A donor in a parabolic wire and a parallel magnetic field

The confinement has ω_x = 0.1 and ω_y = 0.5, and B = 0.5 lies along z. In effective atomic units and without spin, H = ½(p + A)² + 0.005x² + 0.125y² − 1/r, with A = (−(5/12)y, (1/12)x, 0). Enclose E, the second level with even parity under (x, y) → (−x, −y) and even parity under z → −z, in the 3D continuum.

Bounds, including intermediate ones, are rounded outwards (lower ones down, upper ones up). Gaps and percentages come from the printed numbers.

Expanded, H = H₀ − 1/r with H₀ = ½p² + (61/7200)x² + (61/288)y² + (1/12)x p_y − (5/12)y p_x. Its normal modes have Ω⁴ − 0.51Ω² + 0.0025 = 0, or Ω = 0.07036 and 0.7107, and motion along z is free. So its spectrum in the sector starts at E₀ ≈ 0.3905.

Giving 0.29p² to the attraction puts its level n = 2 at −0.125/0.58. Then H₀ − 0.29p² has Ω⁴ − 0.25448Ω² + 7.4151e-7 = 0, or Ω = 0.0017070 and 0.50446, so it's at least 0.2530. Together, E ≥ 0.0374.

To prove E ≥ ε, show that H − ε has at most one negative eigenvalue. For a share t of the kinetic energy, write H − ε = [t(p² + λ²)/2 − 1/r] + W. The bracket is diagonal in the Sturmians, which are Coulomb functions with the common exponent λ and ⟨1/r⟩ = 1. Its entries are tλn − 1, with n = radial nodes + ℓ + 1, so only the first few are negative. If W ≥ 0, then W ≥ WP(PWP)⁻¹PW for any projector P (Aronszajn), and with P on a few Sturmians that leaves a finite matrix. For one function φ, with w = ⟨s, Wφ⟩ on each Sturmian s, the determinant changes sign, so that one negative eigenvalue is lifted, if ⟨φ, Wφ⟩ + Σw²/(tλn − 1) < 0. Sturmians left out of a table have w = 0.

Take t = 0.58, λ = 0.8 and ε = 0.06. Then H₀ − 0.29p² has Ω⁴ − 0.25448Ω² + 7.4151e-7 = 0, or Ω = 0.0017070 and 0.50446, so it's at least 0.25308. That is at least ε + tλ²/2 = 0.2456, so W ≥ 0. For the single Sturmian φ with nℓ, m = 2s, 0,
  Wφ = [0.672/r − 0.38 + (61/7200)x² + (61/288)y² + (1/12)x p_y − (5/12)y p_x]φ.
The table has each operator's element between s and φ at λ = 1. By scaling, w is their sum with the weights −0.38/0.8 = −0.475, (61/7200)/0.8³ ≈ 0.016547, (61/288)/0.8³ ≈ 0.41368, (1/12)/0.8 ≈ 0.10417 and (−5/12)/0.8 ≈ −0.52083, plus 0.672 for s = φ.
s (nℓ, m) | overlap | x² | y² | x p_y | y p_x | w | tλn − 1 | w²/(tλn − 1)
1s, 0 | −√2/2 | −3√2/2 | −3√2/2 | 0 | 0 | −0.5768 | −0.536 | −0.6207
2s, 0 | 2 | 7 | 7 | 0 | 0 | 2.734 | −0.072 | −103.8
3s, 0 | −√6/2 | −4√6 | −4√6 | 0 | 0 | −3.634 | 0.392 | 33.69
3d, 2 | 0 | −15√2/4 | 15√2/4 | −√2/2 | −√2/2 | 2.401 | 0.392 | 14.71
3d, 0 | 0 | 5√3/2 | 5√3/2 | 0 | 0 | 1.863 | 0.392 | 8.854
3d, −2 | 0 | −15√2/4 | 15√2/4 | √2/2 | √2/2 | 1.811 | 0.392 | 8.367
4s, 0 | 0 | 9√2/2 | 9√2/2 | 0 | 0 | 2.738 | 0.856 | 8.758
4d, 2 | 0 | 3√3 | −3√3 | √3/2 | √3/2 | −2.424 | 0.856 | 6.864
4d, 0 | 0 | −3√2 | −3√2 | 0 | 0 | −1.825 | 0.856 | 3.891
4d, −2 | 0 | 3√3 | −3√3 | −√3/2 | −√3/2 | −1.703 | 0.856 | 3.388
5s, 0 | 0 | −√10/2 | −√10/2 | 0 | 0 | −0.6802 | 1.32 | 0.3505
5d, 2 | 0 | −√42/4 | √42/4 | 0 | 0 | 0.6434 | 1.32 | 0.3136
5d, 0 | 0 | √7/2 | √7/2 | 0 | 0 | 0.5691 | 1.32 | 0.2454
5d, −2 | 0 | −√42/4 | √42/4 | 0 | 0 | 0.6434 | 1.32 | 0.3136
The last column and ⟨φ, Wφ⟩ = 2.734 add up to −12 < 0. That lifts one of the two negative eigenvalues, so E ≥ 0.06.

Now P takes all Sturmians with n ≤ N. The upper bound is Rayleigh–Ritz's in the same shells, with its own λ, and both are checked in interval arithmetic.
N | functions | λ | t | lower | upper | gap/binding | seconds, given λ
2 | 2 | 1.1 | 0.33 | 0.11 | 0.88 | 4.5 | 0.03
3 | 6 | 0.9 | 0.39 | 0.147 | 0.39 | 1.4 | 0.02
5 | 19 | 1 | 0.29 | 0.181 | 0.267 | 0.50 | 0.03
7 | 44 | 1.5 | 0.141 | 0.199 | 0.235 | 0.21 | 0.07
10 | 110 | 1.5 | 0.133 | 0.2126 | 0.2251 | 0.073 | 0.2
14 | 280 | 1.5 | 0.13 | 0.2176 | 0.2206 | 0.018 | 0.3
17 | 489 | 2 | 0.078 | 0.21897 | 0.21977 | 0.0047 | 2
With E₀ ≈ 0.390512, the binding energy obeys 0.17074 ≤ E₀ − E ≤ 0.17155, and relative gaps use its lower end. The earlier lower bounds fall short of the best upper one by 107% (shared kinetic energy) and 94% (one-function projection).

Keeping only the lowest angular momenta, at N = 14 and the same λ, with t searched afresh:
max ℓ | its weight in ψ at N = 17 (uncertified) | lower | upper
0 | 0.4619 | 0.08 | 0.71
2 | 0.3937 | 0.168 | 0.32
4 | 0.1050 | 0.200 | 0.255
6 | 0.0284 | 0.208 | 0.233
8 | 0.0079 | 0.2139 | 0.2250

The best Ritz function's moments (uncertified) are ⟨1/r⟩ ≈ 0.323, ⟨x²⟩ ≈ 5.78, ⟨y²⟩ ≈ 0.798, ⟨z²⟩ ≈ 14.7 and ⟨L_z⟩ ≈ −0.319.

Other levels, bounded the same way:
sector | level | lower | upper | level − E ≥ | ≤
even m, odd in z | 1 | 0.15799 | 0.15852 | −0.06178 | −0.06045
odd m, even in z | 1 | 0.11514 | 0.11518 | −0.10463 | −0.10379
odd m, odd in z | 1 | 0.2963 | 0.3000 | 0.0765 | 0.0811
even m, even in z | 1 | −0.36825 | −0.36824 | −0.58802 | −0.58721

Varying a factor on the confining frequencies:
factor | E₀ | binding at least | at most
0.3 | 0.2657 | 0.23319 | 0.23333
0.7 | 0.3265 | 0.18492 | 0.18563
1 | 0.3905 | 0.17074 | 0.17155